Four electrons on a ring with a barrier

Four electrons (ħ = m = 1) move in the continuum on a ring of circumference 8, with −4 ≤ x ≤ 4, in the potential v(x) = 0.5χ[−0.25, 0.25], where χ is 1 on its interval and 0 elsewhere. They have the softened Coulomb repulsion w(r) = 1/√(r² + 0.0625) along the chord r = (8/π)|sin(πΔx/8)|. E is the lowest singlet without flux. What does a flux Φ of half a quantum do?

Bounds, including those on w and one-electron levels, are rounded outwards (lower ones down, upper ones up). Gaps come from the printed numbers.

The lowest one-electron levels are:
Φ | orbital | free wavenumber | energy to first order in v | certified at least
0 | 1 | 0 | 0 + 0.031 | 0.023
0 | 2, 3 | ±(1/4)π | 0.308 + 0.031 ± 0.030 | 0.309, 0.368
0 | 4, 5 | ±(1/2)π | 1.234 + 0.031 ± 0.028 | 1.236, 1.294
½ | 1, 2 | ±(1/8)π | 0.077 + 0.031 ± 0.031 | 0.077, 0.130
½ | 3, 4 | ±(3/8)π | 0.694 + 0.031 ± 0.029 | 0.695, 0.754
Dropping w gives E ≥ 2 × 0.023 + 2 × 0.309 = 0.664, and w ≥ w(8/π) ≥ 0.390 for each of six pairs raises that to 3.004.

A preliminary trial state gives E ≤ 4.91. Bazley's inequality w ≥ P[P(w + c)⁻¹P]⁻¹P − c holds for any projection P and shift c > 0. If P keeps the orbital products with energy under the cutoff 4.91 + 6c, all others stay at or above 4.91, and a finite matrix gives the bound. Projected singly, the pairs in the orbitals (1,1,2,2), even or odd under exchange, would trade means for harmonic means:
pair | number | ⟨w⟩ | 1/⟨1/(w + 0.3)⟩ − 0.3
(1,1) even | 1 | 0.948 | 0.666
(1,2) odd | 3 | 0.934 − 0.445 ≈ 0.489 | 0.465
(1,2) even | 1 | 0.934 + 0.445 ≈ 1.379 | 0.973
(2,2) even | 1 | 1.066 | 0.690
First order is about 0.664 + 0.948 + 3 × 0.489 + 1.379 + 1.066 ≈ 5.524. The cutoff 6.71 keeps 187 singlets and gives 4.809. The best trial state's main configurations in the first eight orbitals have these uncertified weights.
orbitals | energy | in that matrix's lowest state | in the best trial state
(1,1,2,2) | 2 × 0.023 + 2 × 0.309 = 0.664 | 0.6931 | 0.6540
(2,2,3,3) | 2 × 0.309 + 2 × 0.368 = 1.354 | 0.1290 | 0.1389
(1,2,3,4) | 0.023 + 0.309 + 0.368 + 1.236 = 1.936 | 0.0673 | 0.0749
(1,2,2,5) | 0.023 + 2 × 0.309 + 1.294 = 1.935 | 0.0196 | 0.0232
(1,2,2,3) | 0.023 + 2 × 0.309 + 0.368 = 1.009 | 0.0200 | 0.0206
(1,1,4,4) | 2 × 0.023 + 2 × 1.236 = 2.518 | 0.0165 | 0.0198
(1,1,5,5) | 2 × 0.023 + 2 × 1.294 = 2.634 | 0.0129 | 0.0157
all others | – | 0.0416 | 0.0529

Rayleigh–Ritz gives upper bounds, and gaps are relative to w's effect, 4.20.
c | cutoff | states | lower | upper | gap | time
0.3 | 6.71 | 187 | 4.809 | 4.880 | 1.7% | 0.11 s
1 | 10.91 | 497 | 4.843 | 4.868 | 0.60% | 0.28 s
2 | 16.91 | 1228 | 4.8554 | 4.8650 | 0.23% | 1.1 s
So 4.8554 ≤ E ≤ 4.8650. The trial state has ⟨Σw⟩ ≈ 3.75 and largest natural occupations 1.779, 1.575, 0.420, 0.150.

The same method encloses the other states.
state | bound without w | main orbitals and weight | lower | upper | minus E
lowest triplet at Φ = 0 | 0.723 | (1,1,2,3), 83% | 4.7361 | 4.7454 | [−0.1289, −0.1100]
lowest quintet at Φ = 0 | 1.936 | (1,2,3,4), 99% | 5.3797 | 5.3821 | [0.5147, 0.5267]
lowest singlet at Φ = ½ | 0.414 | (1,1,2,2), 81% | 4.591 | 4.602 | [−0.2740, −0.2534]
lowest triplet at Φ = ½ | 0.979 | (1,2,2,3), 45% | 4.9589 | 4.9667 | [0.0939, 0.1113]
lowest quintet at Φ = ½ | 1.656 | (1,2,3,4), 99% | 5.1058 | 5.1083 | [0.2408, 0.2529]
The flux lowers the ground state by between 0.1341 and 0.1544. The ground state is a triplet at Φ = 0 and a singlet at Φ = ½.

Other repulsions give:
w | ground state at Φ = 0 | at Φ = ½ | shift
0.1/√(r² + 0.0625) | singlet [1.1400, 1.1419] | singlet [0.8764, 0.8783] | [−0.2655, −0.2617]
0.25/√(r² + 0.0625) | triplet [1.7941, 1.7994] | singlet [1.5432, 1.5493] | [−0.2562, −0.2448]
0.5/√(r² + 0.0625) | triplet [2.802, 2.823] | singlet [2.601, 2.616] | [−0.222, −0.186]
1.5/√(r² + 0.0625) | triplet [6.544, 6.570] | singlet [6.444, 6.467] | [−0.126, −0.077]